One- and two-photon Jaynes–Cummings model: bounds on ⟨σz⟩

A doublet (σz = ±1, σ₊ = σ₋† = |↑⟩⟨↓|) couples to an untruncated oscillator a. In units of a's quantum,
H = a†a + σz + 0.25(a²σ₊ + a†²σ₋) + 1.5(aσ₊ + a†σ₋).
Enclose ⟨σz⟩ in the lowest of the states that H connects to |1,↓⟩ (one quantum).

Bounds are rounded outwards (lower ones down, upper ones up), and pivots are rounded down. Widths come from the printed numbers.

a²σ₊ annihilates |1,↓⟩, and aσ₊ and a†²σ₋ alternately generate |1,↓⟩, |0,↑⟩, |2,↓⟩, |1,↑⟩, |3,↓⟩, …. In this chain d(n) = ⟨n|H|n⟩ and β(n) = ⟨n−1|H|n⟩², counting sites from 0.
|j+1,↓⟩: d(2j) = (j+1) − 1 = j, β(2j) = 0.0625j(j+1).
|j,↑⟩: d(2j+1) = j + 1, β(2j+1) = 2.25(j+1).
Thus d = 0, 1, 1, 2, 2, 3, 3, 4, … and β = 0, 2.25, 0.125, 4.5, 0.375, 6.75, 0.75, 9, ….

The lowest state is a trial state for H + εσz, whose lowest level therefore obeys E(ε) ≤ E(0) + ε⟨σz⟩. So E(0) is needed from above, and E(±ε) from below. The state ψ = (100, −77, 46, −34, 15, −10, 4, −2) has Σψ² = 19546 and Σdψ² = 5929 + 2116 + 2312 + 450 + 300 + 48 + 16 = 11171, and the links subtract 2(7700√2.25 + 3542√0.125 + 1564√4.5 + 510√0.375 + 150√6.75 + 40√0.75 + 8√9) ≥ 33761.3, so ⟨H⟩ ≤ (11171 − 33761.3)/19546 ≤ −1.1557. Its own value of σz, (−10000 + 5929 − 2116 + 1156 − 225 + 100 − 16 + 4)/19546 ≈ −0.264, is no bound.

For ε = 0.05, d(2j) = j − 0.05 and d(2j+1) = j + 1.05. For any weight q > 0, a link can lower the energy by at most qψ(n)² + (β/q)ψ(n−1)², by a completed square. So H ≥ diag R, with R(n) = d(n) − q(n) − β(n+1)/q(n+1) and q(0) = 0. The weights q(2j) = 0.25(j+1) and q(2j+1) = 0.625(j+1) give, for n ≥ 1,
R(2j) = j − 0.05 − 0.25(j+1) − 3.6 = 0.75j − 3.9,
R(2j+1) = j + 1.05 − 0.625(j+1) − 0.25(j+1) = 0.125j + 0.175.
Beyond site 8, R(n) ≥ R(10) = −0.15 ≥ x = −1.1701, so there the pivots of H − x, eliminated inwards by p(n) = d(n) − x − β(n+1)/p(n+1), are at least q(n). From q(9) = 3.125, rounding down:
p(8): 5.1201 − 11.25/3.125 → 1.5201
p(7): 5.2201 − 1.25/1.5201 → 4.3977
p(6): 4.1201 − 9/4.3977 → 2.0735
p(5): 4.2201 − 0.75/2.0735 → 3.8583
p(4): 3.1201 − 6.75/3.8583 → 1.3706
p(3): 3.2201 − 0.375/1.3706 → 2.9464
p(2): 2.1201 − 4.5/2.9464 → 0.5928
p(1): 2.2201 − 0.125/0.5928 → 2.0092
p(0): 1.1201 − 2.25/2.0092 → 0.0002
All are positive, so E(0.05) ≥ −1.1701.

For ε = −0.05, d(2j) = j + 0.05 and d(2j+1) = j + 0.95. The same q gives R(2j) = 0.75j − 3.8 and R(2j+1) = 0.125j + 0.075. Beyond site 8, R(n) ≥ R(10) = −0.05 ≥ x = −1.1437, and from q(9) = 3.125:
p(8): 5.1937 − 11.25/3.125 → 1.5937
p(7): 5.0937 − 1.25/1.5937 → 4.3093
p(6): 4.1937 − 9/4.3093 → 2.1051
p(5): 4.0937 − 0.75/2.1051 → 3.7374
p(4): 3.1937 − 6.75/3.7374 → 1.3876
p(3): 3.0937 − 0.375/1.3876 → 2.8234
p(2): 2.1937 − 4.5/2.8234 → 0.5998
p(1): 2.0937 − 0.125/0.5998 → 1.8852
p(0): 1.1937 − 2.25/1.8852 → 0.0001
So E(−0.05) ≥ −1.1437.

Hence ⟨σz⟩ ≥ (−1.1701 + 1.1557)/0.05 = −0.288 and ⟨σz⟩ ≤ (−1.1557 + 1.1437)/0.05 = −0.24. With more digits in the energies:
last site kept | ε | lower | upper | width/range of σz
4 | ±0.1 | −7.2 | 5.5 | 6.4
4 | ±0.01 | −64 | 63 | 64
4 | ±0.001 | −631 | 629 | 630
8 | ±0.1 | −0.293 | −0.234 | 0.030
8 | ±0.01 | −0.286 | −0.242 | 0.022
8 | ±0.001 | −0.46 | −0.07 | 0.20
15 | ±0.1 | −0.292 | −0.236 | 0.028
15 | ±0.01 | −0.2669 | −0.2613 | 0.0028
15 | ±0.001 | −0.26437 | −0.26381 | 2.8e-4

The curvature −E″(0) ≈ 0.55 adds about 0.55|ε| to the width at small ε, while errors in the energies are divided by |ε|. From the row with last site 15 and ε = ±0.001, −0.26437 ≤ ⟨σz⟩ ≤ −0.26381.